Which solvable potential comes closest to the Cornell potential for charmonium?

In the continuum in three dimensions, H = −0.625∇² + V(r), in GeV and GeV⁻¹, for two quarks of mass 1.6, with V(r) = −0.4/r + 0.15r. With n radial nodes, bound the levels (n = 0, ℓ = 0), (n = 0, ℓ = 1), (n = 0, ℓ = 2) and (n = 2, ℓ = 0) by pointwise comparison with solvable potentials. Errors, in brackets, are relative to the kinetic energy.

Bounds are rounded outwards (lower ones down, upper ones up). Errors and the gap come from the printed numbers.

Let U be V plus the centrifugal term. If U − W ≥ c everywhere, min–max puts each level above c plus W's level, and U − W ≤ c puts it below. Each c is proved in interval arithmetic, for rounded parameters. Only some of the forms tried are listed. On each side the last is the best, leaving aside any that barely improves on a simpler one. Errors are measured from the middle of the node count's interval.

For n = 0, ℓ = 0, U = −0.4/r + 0.15r, and a validated node count gives 0.3297 < E < 0.3298, with a kinetic energy near 0.287.
- The Coulomb form, W = 0.625[s(s − 1)/r² − b/r], has the level 0.625[−b²/(2n + 2s)²]. With s = 1 and b = 1.25: W = −0.78125/r and U − W ≥ 0.4782, tightest at r ≈ 1.6. Adding 0.625[−(1.25/2)²] ≈ −0.2441 gives E ≥ 0.234 (33%).
- The Pöschl–Teller form, W = 0.625[α²s(s − 1)/sinh²(αr) − α²b(b + 1) sech²(αr)], has the level 0.625[−α²(b − s − 2n)²] if b > s + 2n. With α = 0.47, s = 0.78 and b = 2.03: W = −0.023691525/sinh²(0.47r) − 0.84920863125 sech²(0.47r) and U − W ≥ 0.4956, tightest at r ≈ 0.55 and 2.6. Adding 0.625[−(0.47·1.25)²] ≈ −0.2157 gives E ≥ 0.279 (18%).
- From below, the search found no gain from moving s away from 1 in the Coulomb form.
- The oscillator form, W = 0.625[s(s − 1)/r² + b²r²], has the level 0.625[b(4n + 2s + 1)]. With s = 1 and b = 0.28: W = 0.049r² and U − W ≤ −0.0881, tightest at r ≈ 2.3. Adding 0.625[0.28·3] ≈ 0.5250 gives E ≤ 0.437 (37%).
- The trigonometric Rosen–Morse form, W = 0.625[s(s − 1)α²/sin²(αr) − bα cot(αr)], has the level 0.625[−b²/(2n + 2s)² + α²(n + s)²] inside a wall at π/α. With α = 0.54, s = 1.13 and b = 1.1: W = 0.026772525/sin²(0.54r) − 0.37125 cot(0.54r) and U − W ≤ 0.2728, tightest at r ≈ 0.76 and 2.8. Adding 0.625[0.6102² − (1.1/2.26)²] ≈ 0.0847 gives E ≤ 0.358 (9.8%).
- From above, the search found no gain from moving s away from 1 in the oscillator form.
The gap is 28%. This is how far the two best curves lie from U:
r | 0.47 | 1 | 1.9 | 3.1 | 4.5
probability inside r | 2% | 14% | 49% | 85% | 98%
Pöschl–Teller, below | 0.0106 | 0.0402 | 0.0195 | 0.0119 | 0.1400
trigonometric Rosen–Morse, above | 0.0468 | 0.0047 | 0.0100 | 0.0023 | 0.1800

For n = 0, ℓ = 1, U = −0.4/r + 0.15r + 1.25/r², and a validated node count gives 0.67799 < E < 0.67800, with a kinetic energy near 0.319.
- Coulomb, with s = 2 and b = 2.73: W = 1.25/r² − 1.70625/r and U − W ≥ 0.8852, tightest at r ≈ 2.9. Adding 0.625[−(2.73/4)²] ≈ −0.2911 gives E ≥ 0.594 (26%).
- Pöschl–Teller, with α = 0.19, s = 1.75 and b = 6.63: W = 0.02961328125/sinh²(0.19r) − 1.14136693125 sech²(0.19r) and U − W ≥ 1.20762, tightest at r ≈ 1.8 and 4.2. Adding 0.625[−(0.19·4.88)²] ≈ −0.53731 gives E ≥ 0.6703 (2.4%).
- Oscillator, with s = 2 and b = 0.204: W = 1.25/r² + 0.02601r² and U − W ≤ 0.0921, tightest at r ≈ 3.5. Adding 0.625[0.204·5] ≈ 0.6375 gives E ≤ 0.730 (16%).
- Trigonometric Rosen–Morse, with α = 0.32, s = 2.39 and b = 2.54: W = 0.2126144/sin²(0.32r) − 0.508 cot(0.32r) and U − W ≤ 0.4992, tightest at r ≈ 1.8 and 4.2. Adding 0.625[0.7648² − (2.54/4.78)²] ≈ 0.1891 gives E ≤ 0.689 (3.4%).

For n = 0, ℓ = 2, U = −0.4/r + 0.15r + 3.75/r², and a validated node count gives 0.92648 < E < 0.92649, with a kinetic energy near 0.377.
- Coulomb, with s = 3 and b = 4.46: W = 3.75/r² − 2.7875/r and U − W ≥ 1.1968, tightest at r ≈ 4.0. Adding 0.625[−(4.46/6)²] ≈ −0.3453 gives E ≥ 0.851 (20%).
- Pöschl–Teller, with α = 0.13, s = 2.71 and b = 11.6: W = 0.04894768125/sinh²(0.13r) − 1.543815 sech²(0.13r) and U − W ≥ 1.75733, tightest at r ≈ 5.7. Adding 0.625[−(0.13·8.89)²] ≈ −0.83478 gives E ≥ 0.9225 (1.1%).
- Oscillator, with s = 3 and b = 0.174: W = 3.75/r² + 0.0189225r² and U − W ≤ 0.203, tightest at r ≈ 4.5. Adding 0.625[0.174·7] ≈ 0.7613 gives E ≤ 0.965 (10%).
- Trigonometric Rosen–Morse, with α = 0.23, s = 3.74 and b = 4.71: W = 0.338811275/sin²(0.23r) − 0.6770625 cot(0.23r) and U − W ≤ 0.71756, tightest at r ≈ 2.9 and 5.6. Adding 0.625[0.8602² − (4.71/7.48)²] ≈ 0.21466 gives E ≤ 0.9323 (1.5%).

For n = 2, ℓ = 0, U = −0.4/r + 0.15r, and a validated node count gives 1.2111 < E < 1.2112, with a kinetic energy near 0.487.
- Pöschl–Teller, with α = 0.18, s = 0.73 and b = 8.74: W = −0.003991275/sinh²(0.18r) − 1.7238339 sech²(0.18r) and U − W ≥ 1.4673, tightest at r ≈ 0.57 and 6.7. Adding 0.625[−(0.18·4.01)²] ≈ −0.3256 gives E ≥ 1.141 (14%).
- Oscillator, with s = 1 and b = 0.144: W = 0.01296r² and U − W ≤ 0.3674, tightest at r ≈ 6.2. Adding 0.625[0.144·11] ≈ 0.9900 gives E ≤ 1.358 (30%).
- Trigonometric Rosen–Morse, with α = 0.27, s = 1.6 and b = 2.72: W = 0.04374/sin²(0.27r) − 0.459 cot(0.27r) and U − W ≤ 0.7945, tightest at r ≈ 1.0 and 7.3. Adding 0.625[0.972² − (2.72/7.2)²] ≈ 0.5013 gives E ≤ 1.296 (17%).

By these comparisons, the step from (n = 0, ℓ = 2) up to (n = 2, ℓ = 0) is between 0.20 and 0.38, which proves their order.